Casimir bounds for Mn₁₆ as a ring of 8 with a dangling site on each vertex

All 16 sites are Mn³⁺ (s = 2). H = Σ J Sᵢ·Sⱼ over 16 bonds (model values, cm⁻¹):
J = 12 on 1–2, 1–8, 2–3, 3–4, 4–5, 5–6, 6–7, 7–8
J = −8 on 1–9, 2–10, 3–11, 4–12, 5–13, 6–14, 7–15, 8–16
Bound E₀, the lowest of its 1.5×10¹¹ energies, by splitting H into solvable pieces.

Bounds, including those in the coupled state's steps, are rounded outwards (lower ones down, upper ones up). Gaps, the slack and its shares come from the printed numbers.

If H is a sum of pieces, E₀ is at least the sum of their lowest eigenvalues. S(A) sums the spins on the sites A, so S(A)² = Σ s(s+1) + 2Σ Sᵢ·Sⱼ. Two such spins of sizes a and b, coupled to c (written a ⊗ b → c), have S(A)·S(B) = [c(c+1) − a(a+1) − b(b+1)]/2. Images are under the 16 symmetries generated by (2 8)(3 7)(4 6)(10 16)(11 15)(12 14) and (1 2 3 4 5 6 7 8)(9 10 11 12 13 14 15 16).

Minimizing each bond, E₀ ≥ −8×12×2×(2 + 1) − 8×8×2×2 = −832. That would need S₁·S(2,8) = −2×6 = −12, below its minimum −10.

A star is a site with some of its neighbours. A linear program shares the couplings among stars:
  6 S₁·S(2,8) ≥ −6×2×(4 + 1) = −60 [8 images]
  −8 S₁·S₉ ≥ −8×2×2 = −32; likewise S₂·S₁₀, S₃·S₁₁, S₄·S₁₂, S₅·S₁₃, S₆·S₁₄, S₇·S₁₅ and S₈·S₁₆
Pairs in several pieces get their full J: 2×6 = 12 on 1–2 (and pairs equivalent by symmetry). So E₀ ≥ −8×60 − 8×32 = −736.

Any state's mean energy bounds E₀ from above. A collinear state with 2, 4, 6, 8, 10, 12, 14, 16 down satisfies every bond and gives −8×48 − 8×32 = −640. In a coupled state Sᵢ acts as gᵢS(A) (projection theorem), with g = 1 at first. Joining A to B adds the energy K times the product S(A)·S(B), where K = Σ J gᵢgⱼ over the bonds between them:
  Align S(2,10) to 4: g = 1/2, inner bonds −8×4 = −32.
  Align S(3,5,11,13) to 8: g = 1/4, inner bonds −2×8×4 = −64.
  Align S(6,8,14,16) to 8: g = 1/4, inner bonds −2×8×4 = −64.
  Align S(9,15) to 4: g = 1/2.
  S(6,8,14,16) with S₇, 8 ⊗ 2 → 6: product (42 − 72 − 6)/2 = −18, K = 2×12×(1/4) = 6, energy −108; g scales by (72 − 18)/42 = 9/7 and −2/7.
  S(2,10) with S(6,7,8,14,16), 4 ⊗ 6 → 10: product (110 − 20 − 42)/2 = 24, K = 0, energy 0; g scales by (20 + 24)/110 = 2/5 and 3/5.
  S₁ with S(2,6,7,8,10,14,16), 2 ⊗ 10 → 8: product (72 − 6 − 110)/2 = −22, K = 12×(1/5) + 12×(27/140) = 33/7, energy −726/7; g scales by (6 − 22)/72 = −2/9 and 11/9.
  S(1,2,6,7,8,10,14,16) with S₁₂, 8 ⊗ 2 → 10: product (110 − 72 − 6)/2 = 16, K = 0, energy 0; g scales by (72 + 16)/110 = 4/5 and 1/5.
  S(1,2,6,7,8,10,12,14,16) with S(9,15), 10 ⊗ 4 → 6: product (42 − 110 − 20)/2 = −44, K = −8×(−8/45)×(1/2) − 8×(−88/525)×(1/2) = 2176/1575, energy < −60.789; g scales by (110 − 44)/42 = 11/7 and −4/7.
  S(1,2,6…10,12,14,15,16) with S₄, 6 ⊗ 2 → 8: product (72 − 42 − 6)/2 = 12, K = −8×(11/35) = −88/35, energy −1056/35; g scales by (42 + 12)/72 = 3/4 and 1/4.
  S(1,2,4,6…10,12,14,15,16) with S(3,5,11,13), 8 ⊗ 8 → 0: product (0 − 72 − 72)/2 = −72, K = 12×(121/525)×(1/4) + 2×12×(1/4)×(1/4) + 12×(1089/4900)×(1/4) = 2801/980, energy < −205.787.
So E₀ ≤ −32 − 2×64 − 108 − 726/7 − 60.789 − 1056/35 − 205.787 < −668.46, with S = 0.

method | certified E₀ | relative gap to −692.49
16 bonds | ≥ −832.00 | 20%
+ 32 stars | ≥ −736.00 | 6.3%
+ mixtures of S(A)², S(B)², S(A)·S(B) on pairs, ≤ 6 connected sites, stars or bicliques (0.1 s) | ≥ −736.00 | 6.3%
SDP, ⟨O†O⟩ ≥ 0 for O linear in the spins (13 moments, <0.1 s) | ≥ −960.01 | 39%
SDP, O quadratic (529 moments, 1 s) | ≥ −693.72 | 0.18%
collinear | ≤ −640.00 | 7.6%
coupled | ≤ −668.46 | 3.5%
matrix-product state (80 multiplets kept, S = 0, 5 s) | ≤ −692.49 | 0

Uncertified ⟨Sᵢ·Sⱼ⟩, averaged over images, in the matrix-product state (coupled state in brackets): −4.62 (−4.35) on 1–2, 3.88 (3.92) on 1–9. The last split's slack, −692.49 + 736 = 43.51, divides among its pieces by how far their means in that state (from unrounded correlations) exceed their minima:
piece | mean | minimum | share with images
6 S₁·S(2,8) | −55.5 | −60 | 83%
−8 S₁·S₉ | −31.07 | −32 | 17%